Conditions for an energy difference from 2-RDM bounds: 9 electrons in 8 orbitals of the radical [NH]B=N

The radical BH₂N₂ (SMILES [NH]B=N, with its heavy atoms numbered from the left). It lies in the yz plane. Bond lengths in Å: N1–B, B–N3 1.30. We keep 9 electrons in 8 localized ROHF/6-31G orbitals of the doublet, and freeze the other 12. Filled in the mean field: 1 = σ(B–N3), 2 = π(N1–B), 3 = π(B–N3), 4 = πx(N1–B–N3). Half filled: 5 = px(N1) − px(N3). Empty: 6 = π*(N1–B–N3), 7 = πx*(N1–B–N3), 8 = σ*(B–N3).

H = Σ h_pq E_pq + ½ Σ (pq|rs)(E_pq E_rs − δ_qr E_ps), where E_pq = a_p†a_q + b_p†b_q, and a and b annihilate up and down electrons. Our bounds are for this finite model, defined by these rounded integrals, with h_pq = h_qp, (pq|rs) = (qp|rs) = (rs|pq) and all others zero. Repulsion integrals under 15 were replaced by their mean field. All energies are in millihartree.
h11 = −4584, h22 = −3129, h33 = −3690, h44 = −3422, h55 = −3332, h66 = −3043, h77 = −3066, h88 = −3064, h12 = 7, h13 = 13, h16 = 36, h18 = 352, h23 = −44, h26 = 51, h28 = 19, h36 = −174, h38 = −11, h45 = 266, h47 = −148, h57 = 209, h68 = 16
(11|11) = 770, (11|22) = 257, (11|33) = 580, (11|44) = 429, (11|55) = 418, (11|66) = 451, (11|77) = 446, (11|88) = 660, (22|22) = 610, (22|33) = 219, (22|44) = 366, (22|55) = 384, (22|66) = 385, (22|77) = 373, (22|88) = 278, (33|33) = 610, (33|44) = 366, (33|55) = 384, (33|66) = 385, (33|77) = 373, (33|88) = 516, (44|44) = 395, (44|55) = 392, (44|66) = 382, (44|77) = 408, (44|88) = 413, (55|55) = 424, (55|66) = 357, (55|77) = 388, (55|88) = 391, (66|66) = 463, (66|77) = 414, (66|88) = 448, (77|77) = 443, (77|88) = 445, (88|88) = 620
(13|13) = 84, (14|14) = 47, (15|15) = 41, (16|16) = 26, (17|17) = 22, (18|18) = 131, (25|25) = 17, (26|26) = 67, (35|35) = 17, (36|36) = 67, (38|38) = 38, (45|45) = 161, (47|47) = 82, (48|48) = 21, (57|57) = 99, (67|67) = 18, (68|68) = 41, (78|78) = 40
(11|13) = 18, (11|18) = −118, (11|26) = −53, (11|36) = 60, (11|45) = −154, (11|57) = −105, (11|68) = 29, (22|18) = 29, (22|26) = 107, (22|28) = −19, (22|36) = −42, (22|38) = 17, (22|45) = 150, (22|47) = 36, (22|57) = 114, (33|13) = −31, (33|16) = −35, (33|18) = −105, (33|26) = −42, (33|36) = 107, (33|38) = −23, (33|45) = −150, (33|47) = 36, (33|57) = −114, (44|18) = −18, (55|18) = −53, (55|26) = 31, (55|36) = 31, (55|47) = 61, (66|26) = −16, (66|36) = −16, (66|38) = 18, (66|47) = −25, (66|68) = 16, (77|13) = 15, (77|47) = −17, (88|13) = 38, (88|18) = −77, (88|26) = −52, (88|36) = 32, (88|45) = −113, (88|47) = −17, (88|57) = −81
(13|36) = −33, (13|47) = −17, (13|68) = −37, (14|15) = −42, (14|78) = −37, (15|58) = −16, (15|78) = 28, (16|18) = 20, (16|36) = −16, (16|45) = 16, (17|48) = −20, (18|36) = −64, (18|38) = 33, (18|45) = 65, (18|47) = −58, (18|57) = 56, (26|45) = 56, (26|47) = 38, (26|57) = 47, (36|38) = −22, (36|45) = −56, (36|47) = 38, (36|57) = −47, (38|45) = 18, (38|47) = −21, (38|57) = 17, (45|57) = 119

Let Δ be the energy of the lowest singlet with 10 electrons less that of the lowest doublet with 9, which is the energy of attaching an electron within these orbitals. The difference of two lower bounds only estimates Δ. A rigorous window takes each lower bound against the other state's upper bound, so its width is the sum of the two gaps. Which conditions narrow it? The variational 2-RDM (two-electron reduced density matrix) lower bound, or bootstrap, is a semidefinite program. Its unknowns are the one- and two-body moments (expectation values), and it minimizes ⟨H⟩ under conditions that the true state meets. The moments that it finds, the minimizer, need not be those of any state. They can be taken real, and averaged over spin rotations and the changes of orbitals' signs that leave H unchanged. For an open shell, averaging over rotations makes the program smaller but the bound weaker. We start with the sum rules ⟨N⟩ = 9, ⟨E_pq N⟩ = 9⟨E_pq⟩ and ⟨S²⟩ = ¾ for the doublet, or ⟨N⟩ = 10, ⟨E_pq N⟩ = 10⟨E_pq⟩ and ⟨S²⟩ = 0 for the singlet, and with ⟨O†O⟩ ≥ 0 for every O that removes two electrons (the P condition), adds two (Q) or moves one (G). At each step we try further conditions, going on to larger ones, up to a limit, if none gains much. We shortlist them by their results, and from that list keep for both states the cheapest that narrows the window at least three quarters as much as the best. Where a cost differs between the states we give the larger.

For orbital 1, say, α1 = a1†a1, β1 = b1†b1, α1′ = 1 − α1, n1 = E11, m1 = 2 − n1, q1 = n1 − 1, S1 is its spin, and z1, s1 and d1 project on zero, single and double occupation. Numbers are computed in floating point unless they are called proved. Proved bounds are rounded outwards. Unproved energies and gains can be off by 1 in their last digit, as we round them so that they add up. Working uses the printed numbers, an expectation value given without working uses the unrounded moments, and a 0 may be a small number rounded.

The upper bounds come from trial states. Their main configurations are given as the number of electrons in each orbital, with their weights rounded down.
With 9 electrons, the lowest doublet eigenvector is at −19169.669, with 22221000 90.9%, 22211010 3.1%, 22112100 0.92%, 21212100 0.90%, 22201020 0.69%, 22121100 0.34%.
With 10 electrons, the lowest singlet eigenvector is at −19142.344, with 22222000 92.9%, 21222100 1.0%, 22122100 1.0%, 21221110 0.75%, 22121110 0.65%, 22220020 0.59%.
They put Δ at 27.325.

Step 1. P, Q and G leave gaps of 25.899 and 5.554. So the difference of the two lower bounds has an error of +20.345, and the window on Δ has width 31.453.

We look at the doublet. We show a few of the moments, rounded, in units of 10⁻³. We mostly pick ones that differ a lot from the trial state's, or that a test below depends on.
moment | meaning | trial state | minimizer
m2 | holes in π(N1–B) | 20 | 97
q5 | excess electrons in orbital 5 | 20 | 171
s5 | orbital 5 singly occupied | 974 | 825
m4n7 | holes in πx(N1–B–N3) times electrons in πx*(N1–B–N3) | 73 | 99
m4q5 | holes in πx(N1–B–N3) times excess electrons in orbital 5 | 24 | 45
E54 | an electron from πx(N1–B–N3) to orbital 5 | −45 | −26
E75² | a pair from orbital 5 to πx*(N1–B–N3) | −2 | −77
Against the trial state, the minimizer changes the terms of H that move no electrons by +38.54. Among the others, it saves most on moving an electron from πx(N1–B–N3) to orbital 5 (−8.26), then a pair from orbital 5 to πx*(N1–B–N3) (−7.42), then an electron from π(N1–B) to π*(N1–B–N3) (−5.04).

To find the numbered tests, we scan thousands of simple inequalities at the minimizer, and pick a few that it breaks, favouring short ones with a large estimated gain. For contrast, we sometimes add one that it meets.

(1) X = q5 + n7 − m4, the electrons in πx(N1–B–N3), orbital 5 and πx*(N1–B–N3) less 3, takes integer values, so X² ≥ X.
⟨X⟩ = ⟨q5 + n7 − m4⟩ = 171 + 66 − 99 = 138
⟨X²⟩ = ⟨1 + m4 + n7 + 2 z4 − s5 + 2 d7 − 2 m4q5 − 2 m4n7 + 2 q5n7⟩ = 1000 + 99 + 66 + 2(11) − 825 + 2(25) − 2(45) − 2(99) + 2(−18) = 88
⟨½X(X − 1)⟩ = ½(88) − ½(138) = −25, which is impossible. The trial state gives 0.3.

(2) X = α5 + α7 − α4′ takes integer values, so X(X − 1) ≥ 0.
⟨½X(X − 1)⟩ = ⟨α4′ − α4′α5 − α4′α7 + α5α7⟩ = 49 − 42 − 26 + 4 = −15, which is impossible. The trial state gives 0.3.

We look at the singlet. The unit is now 10⁻⁴.
moment | meaning | trial state | minimizer
m1n8 | holes in σ(B–N3) times electrons in σ*(B–N3) | 163 | 222
m3n8 | holes in π(B–N3) times electrons in σ*(B–N3) | 73 | 128
S5·S6 | spin correlation of orbital 5 and π*(N1–B–N3) | −5 | −28
S6·S7 | spin correlation of π*(N1–B–N3) and πx*(N1–B–N3) | 4 | 33
E81² | a pair from σ(B–N3) to σ*(B–N3) | −849 | −1012
Against the trial state, the minimizer changes the terms of H that move no electrons by +8.75. Among the others, it saves most on moving a pair from σ(B–N3) to σ*(B–N3) (−2.14), then a pair from orbital 5 to πx*(N1–B–N3) (−1.88), then two electrons from π(B–N3) and orbital 5 to π*(N1–B–N3) and πx*(N1–B–N3) (−1.77).

(3) Let T = S2 + S3 + S6, the spin of π(N1–B), π(B–N3) and π*(N1–B–N3), and X = s6 − s2 − s3. If just 6 is singly occupied, X = 1 and a spin is left over, so T² ≥ ¾. Otherwise X ≤ 0. So T² ≥ ¾X.
⟨T² − ¾X⟩ = ⟨(3/2) s2 + (3/2) s3 + 2 S2·S3 + 2 S2·S6 + 2 S3·S6⟩ = (3/2)(223) + (3/2)(250) + 2(−3) + 2(−158) + 2(−187) = 13.5, so it holds. The trial state gives 37.

Erdahl's T1 condition is ⟨O†O + OO†⟩ ≥ 0 for any sum O of products of three annihilators. The three-body terms cancel.
(4) This tests the amplitude for moving an electron from σ(B–N3) to π(B–N3) with the T1 operators u = a1b3a8, v = a1b1a8 and w = a1a3b8, writing (u,v) for ⟨u†v + vu†⟩.
(u,u) = ⟨α1β3α8 + α1′β3′α8′⟩ = ⟨α8 + α1′β3′ − α1′α8 − β3′α8⟩ = 89 + 15 − 71 − 31 = 2
(v,v) = ⟨α1β1α8 + α1′β1′α8′⟩ = ⟨α8 + α1′β1′ − α1′α8 − β1′α8⟩ = 89 + 38 − 71 − 40 = 16
(w,w) = ⟨α1α3β8 + α1′α3′β8′⟩ = ⟨β8 + α1′α3′ − α1′β8 − α3′β8⟩ = 89 + 11 − 40 − 31 = 29
(u,v) = ⟨−b3†b1α1′ + b3†b1α8⟩ = −(−1) + (−13) = −12
(u,w) = ⟨−a3†b8†b3a8⟩ = −2
(v,w) = ⟨−a3†b8†b1a8⟩ = −13
For O = 3u + 2v + w, (O,O) = 9(2) + 4(16) + 29 + 12(−12) + 6(−2) + 4(−13) = −97, which is impossible. The trial state gives 71. Mixing in 97/168 ≈ 58% of the trial state would repair it, so alone it can close at most that much of the gap.

T2 is like T1, but for products of a creator followed by two annihilators. Braces limit O to some orbitals. Three sets in braces give the orbitals for each of O's three factors. Doublet or quartet limits O to that spin. We can ask that a few orbitals have a positive reduced density matrix, with only the electron numbers and spins that the other orbitals can complete. Its higher moments are new unknowns, shared with any other condition on those orbitals.
A condition's cost is its number of Lagrange multipliers: one for an equation or inequality, and r(r + 1)/2 for each spin block with r rows, which makes 6304 for P, Q and G. Its gain is the rise in the bound when we add it and solve again.
To search for good orbitals for a type of condition, we estimate the gains of many choices for one state, solve with up to three of the most promising, and list the best for that state. Other candidates may just take the orbitals of a numbered test. In all we solve with 12 conditions, and list 9.
condition | cost | doublet's gain | singlet's gain | error | width
(1) alone | 1 | 0.796 | 0.000 | +19.549 | 30.657
(4) alone | 1 | 0.065 | 0.145 | +20.425 | 31.243
(2) for every choice of orbitals | 56 | 2.457 | 0.032 | +17.920 | 28.964
density matrix of {4,5,7} | 105 | 3.249 | 0.049 | +17.145 | 28.155
density matrix of {1,3,8} | 105 | 0.506 | 0.389 | +20.228 | 30.558
quartet T2 on {1,3,6,8} | 300 | 1.076 | 0.632 | +19.901 | 29.745
density matrices of {2,3,6}, {4,5,7} and {5,6,7} | 315 | 6.600 | 0.080 | +13.825 | 24.773
T1 on {2,3}{2,6}{2,3,4,5,7} | 433 | 4.976 | 0.000 | +15.369 | 26.477
doublet T1 on {6,7}{2,4,5}{2,3,4,5} | 465 | 3.146 | 0.000 | +17.199 | 28.307
We keep the density matrices of {2,3,6}, {4,5,7} and {5,6,7}, and the gaps become 19.299 and 5.474.

Step 2. The doublet has the larger gap.
moment | meaning | trial state | minimizer
q5 | excess electrons in orbital 5 | 198 | 880
s5 | orbital 5 singly occupied | 9735 | 9106
z1 | σ(B–N3) empty | 21 | 53
m1n8 | holes in σ(B–N3) times electrons in σ*(B–N3) | 156 | 292
E62E74 | electrons from π(N1–B) to π*(N1–B–N3) and from πx(N1–B–N3) to πx*(N1–B–N3) | −1066 | −1702

The negative eigenvalues of the whole T1 matrix, over spin orbitals, add up to −3813 in those units, with most weight on products of the orbitals 348 (6%), 148 (5%), 356 (5%) and 256 (4%). Those of T2 add up to −15161, led by 7†56 (2%), 6†48 (2%), 7†48 (2%) and 7†18 (2%).

(5) The spin of σ(B–N3) can't pair fully with πx(N1–B–N3) and σ*(B–N3) at once. They have spin j ≤ 1, and its product with a spin ½ is at least −(j + 1)/2. So S1·(S4 + S8) ≥ −s1.
⟨s1 + S1·S4 + S1·S8⟩ = 73 + (−64) + (−36) = −27, which is impossible. The trial state gives 25.7.

(6) This tests the amplitude for moving a pair from π(B–N3) to σ*(B–N3) with the T1 operators u = a1a8b8, v = a1a3b3 and w = a1a4b4.
(u,u) = ⟨α1α8β8 + α1′α8′β8′⟩ = ⟨α1′ − α1′α8 − α1′β8 + α8β8⟩ = 90 − 85 − 61 + 70 = 14
(v,v) = ⟨α1α3β3 + α1′α3′β3′⟩ = ⟨1 − α1′ − α3′ − β3′ + α1′α3′ + α1′β3′ + α3′β3′⟩ = 10000 − 90 − 345 − 345 + 27 + 35 + 71 = 9353
(w,w) = ⟨α1α4β4 + α1′α4′β4′⟩ = ⟨1 − α1′ − α4′ − β4′ + α1′α4′ + α1′β4′ + α4′β4′⟩ = 10000 − 90 − 457 − 457 + 20 + 63 + 102 = 9181
(u,v) = ⟨a8†b8†b3a3⟩ = −466
(u,w) = ⟨a8†b8†b4a4⟩ = −373
(v,w) = ⟨a4†b4†b3a3⟩ = 3
For O = 20u + v + w, (O,O) = 400(14) + 9353 + 9181 + 40(−466) + 40(−373) + 2(3) = −9420, which is impossible. The trial state gives 12105.

T2′ extends T2 by letting each of its two squares add its own single annihilators, on any of the same orbitals, to O.
We solve with 31 conditions, and list 10. From a long list like this one we also drop some at random, but never the best of all for that state.
condition | cost | doublet's gain | singlet's gain | error | width
(6) with any coefficients | 6 | 0.609 | 0.050 | +13.266 | 24.114
density matrix of {1,4,8} | 105 | 0.410 | 0.001 | +13.416 | 24.362
quartet T2 on {1,4,6,7,8}†{1,8}{7,8} | 120 | 1.045 | 0.150 | +12.930 | 23.578
(5) for every choice of orbitals | 168 | 0.215 | 0.000 | +13.610 | 24.558
T1 on {6,8}{1,3,8}{1,3,4,5,7} | 1318 | 2.551 | 0.509 | +11.783 | 21.713
T2′ on {6,7,8}†{6,8}{1,3,4} | 1347 | 2.861 | 0.240 | +11.204 | 21.672
T1 on {6,7,8}{1,3,5,8}{1,4,5,7} | 3063 | 3.641 | 0.602 | +10.786 | 20.530
quartet T2 on {1,2,3,6,8}†{1,4,5,7,8}{3,4,5,6,7,8} | 5050 | 3.727 | 1.274 | +11.372 | 19.772
T1 on {1,3,4,5,6,7,8} | 6958 | 5.413 | 1.199 | +9.611 | 18.161
T2′ on {1,5,6,7,8}†{1,3,4}{1,3,4,6,8} | 8175 | 5.401 | 1.398 | +9.822 | 17.974
We keep T1 on {1,3,4,5,6,7,8}, and the gaps become 13.886 and 4.275.

Step 3. The doublet has the larger gap.
moment | meaning | trial state | minimizer
q5 | excess electrons in orbital 5 | 198 | 706
s5 | orbital 5 singly occupied | 9735 | 9273
z1 | σ(B–N3) empty | 21 | 38
E41E87 | electrons from σ(B–N3) to πx(N1–B–N3) and from πx*(N1–B–N3) to σ*(B–N3) | 168 | 275
E62E74 | electrons from π(N1–B) to π*(N1–B–N3) and from πx(N1–B–N3) to πx*(N1–B–N3) | −1066 | −1758

(7) This tests the amplitude for moving two electrons from σ(B–N3) and πx*(N1–B–N3) to πx(N1–B–N3) and σ*(B–N3) with the T2 operators u = b1†a1a8, v = b4†a1a7 and w = b2†a2a8.
(u,u) = ⟨α1β1′α8 + α1′β1α8′⟩ = ⟨α1′ − α1′β1′ − α1′α8 + β1′α8⟩ = 73 − 38 − 68 + 37 = 4
(v,v) = ⟨α1β4′α7 + α1′β4α7′⟩ = ⟨α1′ − α1′β4′ − α1′α7 + β4′α7⟩ = 73 − 31 − 27 + 205 = 220
(w,w) = ⟨α2β2′α8 + α2′β2α8′⟩ = ⟨α2′ − α2′β2′ − α2′α8 + β2′α8⟩ = 280 − 65 − 59 + 41 = 197
(u,v) = ⟨−a8†b4†b1a7⟩ = −56
(u,w) = ⟨−a1†b2†b1a2⟩ = 13
(v,w) = 0
For O = 13u + 3v − w, (O,O) = 169(4) + 9(220) + 197 + 78(−56) − 26(13) − 6(0) = −1853, which is impossible. The trial state gives 1644.

(8) The spin of σ*(B–N3) can couple to σ(B–N3) only while that holds one electron, and S1·S8 is −¾ in a singlet and ¼ in a triplet. So S1·S8 ≥ −¾ s1.
⟨¾ s1 + S1·S8⟩ = ¾(72) + (−46) = 8, so it holds. The trial state gives 16.5.

We solve with 10 conditions, and list 6.
condition | cost | doublet's gain | singlet's gain | error | width
(7) with any coefficients | 6 | 0.129 | 0.049 | +9.531 | 17.983
density matrix of {1,3,6,8} | 944 | 1.071 | 0.906 | +9.446 | 16.184
T1 on {2,3}{4,6,7}{1,2,4,5} | 1136 | 1.263 | 0.000 | +8.348 | 16.898
quartet T2 on {1,2,3,6,8} | 1275 | 0.701 | 0.641 | +9.551 | 16.819
quartet T2 on {1,2,6,8}†{1,3,4,5,6,7,8}{2,3,4,5,6,7,8} | 6328 | 0.997 | 0.710 | +9.324 | 16.454
doublet T1 on {2,3,6,8}{1,2,4,5,8}{2,4,6,7,8} | 6903 | 1.078 | 0.073 | +8.606 | 17.010
We keep the density matrix of {1,3,6,8}, and the gaps become 12.815 and 3.369.

Step 4. The doublet has the larger gap.
moment | meaning | trial state | minimizer
d8 | σ*(B–N3) doubly occupied | 27 | 44
q5 | excess electrons in orbital 5 | 198 | 621
s5 | orbital 5 singly occupied | 9735 | 9357
E41E87 | electrons from σ(B–N3) to πx(N1–B–N3) and from πx*(N1–B–N3) to σ*(B–N3) | 168 | 270
E62E74 | electrons from π(N1–B) to π*(N1–B–N3) and from πx(N1–B–N3) to πx*(N1–B–N3) | −1066 | −1725

(9) This tests the amplitude for moving two electrons from σ(B–N3) and πx*(N1–B–N3) to πx(N1–B–N3) and σ*(B–N3) with the T2 operators u = b8†a1a8, v = b1†a1a3 and w = b7†a4a8.
(u,u) = ⟨α1α8β8′ + α1′α8′β8⟩ = ⟨α8 − α1′α8 + α1′β8 − α8β8⟩ = 91 − 66 + 33 − 44 = 14
(v,v) = ⟨α1β1′α3 + α1′β1α3′⟩ = ⟨β1′ − α1′β1′ + α1′α3′ − β1′α3′⟩ = 76 − 35 + 10 − 18 = 33
(w,w) = ⟨α4β7′α8 + α4′β7α8′⟩ = ⟨α8 + α4′β7 − α4′α8 − β7α8⟩ = 91 + 204 − 26 − 36 = 233
(u,v) = ⟨−a3†b8†b1a8⟩ = −17
(u,w) = ⟨−a4†b8†b7a1⟩ = −53
(v,w) = 0
For O = 4u + 2v + w, (O,O) = 16(14) + 4(33) + 233 + 16(−17) + 8(−53) + 4(0) = −107, which is impossible. The trial state gives 157.

We solve with 7 conditions, and list 5.
condition | cost | doublet's gain | singlet's gain | error | width
T2 on {1,7,8}†{1,4}{3,8} | 378 | 0.118 | 0.007 | +9.335 | 16.059
density matrix of {4,5,6,7} | 944 | 0.500 | 0.079 | +9.025 | 15.605
doublet T1 on {2,6}{1,2,3}{3,4,5,6,7,8} | 1770 | 0.615 | 0.008 | +8.839 | 15.561
T1 on {1,2,4,5}{2,6,7,8}{3,6,7,8} | 4582 | 1.553 | 0.013 | +7.906 | 14.618
quartet T2 on {1,2,6,8}†{1,3,4,5,6,7,8}{2,3,4,5,6,7,8} | 6328 | 0.542 | 0.243 | +9.147 | 15.399
We keep T1 on {1,2,4,5}{2,6,7,8}{3,6,7,8}, and the gaps become 11.262 and 3.356.

Step 5. The doublet has the larger gap.
moment | meaning | trial state | minimizer
q5 | excess electrons in orbital 5 | 198 | 551
s5 | orbital 5 singly occupied | 9735 | 9435
z1 | σ(B–N3) empty | 21 | 35
E41E87 | electrons from σ(B–N3) to πx(N1–B–N3) and from πx*(N1–B–N3) to σ*(B–N3) | 168 | 270
E62E74 | electrons from π(N1–B) to π*(N1–B–N3) and from πx(N1–B–N3) to πx*(N1–B–N3) | −1066 | −1481

(10) This tests the amplitude for moving two electrons from σ(B–N3) and πx*(N1–B–N3) to πx(N1–B–N3) and σ*(B–N3) with the T2 operators u = b1†a1a8 and v = b4†a1a7.
(u,u) = ⟨α1β1′α8 + α1′β1α8′⟩ = ⟨α1′ − α1′β1′ − α1′α8 + β1′α8⟩ = 75 − 35 − 66 + 33 = 7
(v,v) = ⟨α1β4′α7 + α1′β4α7′⟩ = ⟨α1′ − α1′β4′ − α1′α7 + β4′α7⟩ = 75 − 33 − 29 + 209 = 222
(u,v) = ⟨−a8†b4†b1a7⟩ = −56
For O = 4u + v, (O,O) = 16(7) + 222 + 8(−56) = −114, which is impossible. The trial state gives 164.

We solve with 6 conditions, and list 5.
condition | cost | doublet's gain | singlet's gain | error | width
T2 on {1,4}†{1}{7,8} | 46 | 0.097 | 0.000 | +7.809 | 14.521
density matrix of {1,4,7,8} | 944 | 0.774 | 0.749 | +7.881 | 13.095
density matrices of {1,4,6,8} and {1,4,7,8} | 1888 | 0.866 | 0.881 | +7.921 | 12.871
doublet T1 on {4,5,7}{1,2,6,8}{2,3,6,8} | 2415 | 0.178 | 0.114 | +7.842 | 14.326
T1 on {1,2,6}{1,3,4,6,7,8}{2,3,5,6,7,8} | 8341 | 0.322 | 0.102 | +7.686 | 14.194
We keep the density matrix of {1,4,7,8}, and the gaps become 10.488 and 2.607.

In one more step we find no promising test that differs much from the earlier ones. We solve with 5 conditions, but the one that we would keep narrows the window by only 2%. We stop without it.

For comparison, P, Q and G would leave 11.344 and 3.434 with all of T1 at a cost of 15792, or 1.567 and 0.239 with all of T2′ at a cost of 164856.

For the member of the multiplet with Sz = S, which S₊ annihilates, instead of the average over rotations, P, Q and G alone would cost 18200 and leave an energy gap of 12.860 for the doublet.

For the conditions that we kept, the Lagrange multipliers write H as a constant plus terms with nonnegative expectation values (a sum-of-squares certificate, too long to print). Rounding them and the trial states, checking in exact arithmetic and rounding the result outwards proves −19180.158 ≤ E(doublet) ≤ −19169.669 and −19144.952 ≤ E(singlet) ≤ −19142.343.
So 24.717 ≤ Δ ≤ 37.815.